An electron in a ring with a magnetic field and a Neumann wall: local-energy bounds

In effective atomic units, H = ½(−i∇ + A)² acts in the 2D continuum region 3 < r < 9, with ψ = 0 at r = 3 and ∂ψ/∂r = 0 at r = 9. The vector potential A_φ = 0.05r describes a uniform field B = 0.1. States go as e^(imφ). Bound E, the lowest level with m = −1, from both sides. Levels are counted within that sector.

Bounds, including intermediate ones, are rounded outwards (lower ones down, upper ones up). Gaps and shortfalls come from the printed numbers.

Here ½(m/r + A_φ)² = 0.5/r² − 0.05 + 0.00125r². Since −0.05 + 0.00125r² ≥ −0.0388, and the lowest level without it is at least 0.03212, E ≥ −0.006680.

Put r = 3 + 6x and write the radial function as f(x). On 0 < x < 1,
  Hf = [−(100 + 400x + 400x²)f″ − (200 + 400x)f′ + (121 − 792x + 504x² + 2592x³ + 1296x⁴)f]/(7200 + 28800x + 28800x²).
The boundary conditions are f(0) = 0 and f′(1) = 0. If f > 0 inside, E lies between the extremes of the local energy e = Hf/f (Barta). For e to stay finite, f needs f″(0) = −2f′(0).

Degree 3 allows:
  f = x(3 − 3x + x²) = 3x − 3x² + x³,
  f′ = 3 − 6x + 3x²,
  f″ = −6 + 6x,
  (7200 + 28800x + 28800x²)·Hf = 2163x − 939x² + 409x³ + 5472x⁴ − 3384x⁵ − 1296x⁶ + 1296x⁷,
  e = (2163 − 939x + 409x² + 5472x³ − 3384x⁴ − 1296x⁵ + 1296x⁶)/(21600 + 64800x + 7200x² − 57600x³ + 28800x⁴).
Expand both polynomials in x^j(1 − x)^(6 − j):
j | numerator | denominator | ratio
0 | 2163 | 21600 | 0.1001
1 | 12039 | 194400 | 0.0619
2 | 28159 | 655200 | 0.0430
3 | 40978 | 1051200 | 0.0390
4 | 38541 | 871200 | 0.0442
5 | 18271 | 367200 | 0.0498
6 | 3721 | 64800 | 0.0574
The denominators are positive, so f has no other zero and e is a weighted mean of the ratios. Rows 3 and 0, rounded outwards, prove 0.0389 ≤ E ≤ 0.1002.

Degree 9 does better:
  f = x(77 − 77x + 72x² − 188x³ + 356x⁴ − 413x⁵ + 306x⁶ − 132x⁷ + 25x⁸) = 77x − 77x² + 72x³ − 188x⁴ + 356x⁵ − 413x⁶ + 306x⁷ − 132x⁸ + 25x⁹,
  f′ = 77 − 154x + 216x² − 752x³ + 1780x⁴ − 2478x⁵ + 2142x⁶ − 1056x⁷ + 225x⁸,
  f″ = −154 + 432x − 2256x² + 7120x³ − 12390x⁴ + 12852x⁵ − 7392x⁶ + 1800x⁷,
  (7200 + 28800x + 28800x²)·Hf = 27717x + 62499x² + 190104x³ − 680796x⁴ + 734868x⁵ + 777355x⁶ − 2860038x⁷ + 2826828x⁸ − 1157327x⁹ + 171576x¹⁰ + 67032x¹¹ − 106272x¹² + 32400x¹³,
  e = (27717 + 62499x + 190104x² − 680796x³ + 734868x⁴ + 777355x⁵ − 2860038x⁶ + 2826828x⁷ − 1157327x⁸ + 171576x⁹ + 67032x¹⁰ − 106272x¹¹ + 32400x¹²)/(554400 + 1663200x + 518400x² − 1497600x³ − 777600x⁴ + 1864800x⁵ + 561600x⁶ − 4032000x⁷ + 5191200x⁸ − 3081600x⁹ + 720000x¹⁰).
Expand both polynomials in x^j(1 − x)^(12 − j):
j | numerator | denominator | ratio
0 | 27717 | 554400 | 0.04999
1 | 395103 | 8316000 | 0.04751
2 | 2706915 | 55404000 | 0.04886
3 | 10755429 | 217130400 | 0.04953
4 | 27194634 | 557928000 | 0.04874
5 | 47536657 | 991879200 | 0.04793
6 | 60377773 | 1255572000 | 0.04809
7 | 56095977 | 1144375200 | 0.04902
8 | 37210557 | 747741600 | 0.04976
9 | 17005512 | 343123200 | 0.04956
10 | 5219058 | 105595200 | 0.04943
11 | 1001522 | 19656000 | 0.05095
12 | 85946 | 1684800 | 0.05101
Rows 1 and 12, rounded outwards, prove 0.04751 ≤ E ≤ 0.05102. Subdivision sharpens that to 0.04860 ≤ E ≤ 0.05102, with e least near x = 0.40.

The next level in the sector is Δ ≈ 0.263 higher. Polynomials fitted to flatten e about a numerical solution's energy, checked exactly, give:
degree | lower | upper | gap/Δ | seconds
5 | 0.036 | 0.067 | 0.12 | 0.009
7 | 0.0480 | 0.0515 | 0.013 | 0.01
9 | 0.04945 | 0.04983 | 0.0014 | 0.01
11 | 0.049615 | 0.049655 | 1.5e-4 | 0.02
14 | 0.0496341 | 0.0496353 | 4.6e-6 | 0.03
17 | 0.049634665 | 0.049634698 | 1.3e-7 | 0.04

At E ≈ 0.04963 the eigenfunction's series begins x − x² + 0.939x³ − 2.67x⁴ + 6.32x⁵, and f/77 begins x − x² + 0.935x³ − 2.44x⁴ + 4.62x⁵. The printed f of degree 9 has ⟨r⟩ ≈ 7.155, against 7.148 for the eigenfunction (both uncertified). Its bounds are 0.0092 Δ apart, while its mean energy is only 7.5e-6 Δ above E (from unrounded values). The comparison bound falls short of the best upper bound by 0.21 Δ (potential's minimum).

Local-energy bounds on the lowest level at five values of m:
m | lower | upper
1 | 0.14963 | 0.14964
0 | 0.08851 | 0.08852
−1 | 0.04963 | 0.04964
−2 | 0.03189 | 0.03190
−3 | 0.03275 | 0.03276
So E lies above the lowest levels of m = −2 and −3, and below every level of m = 1 and 0.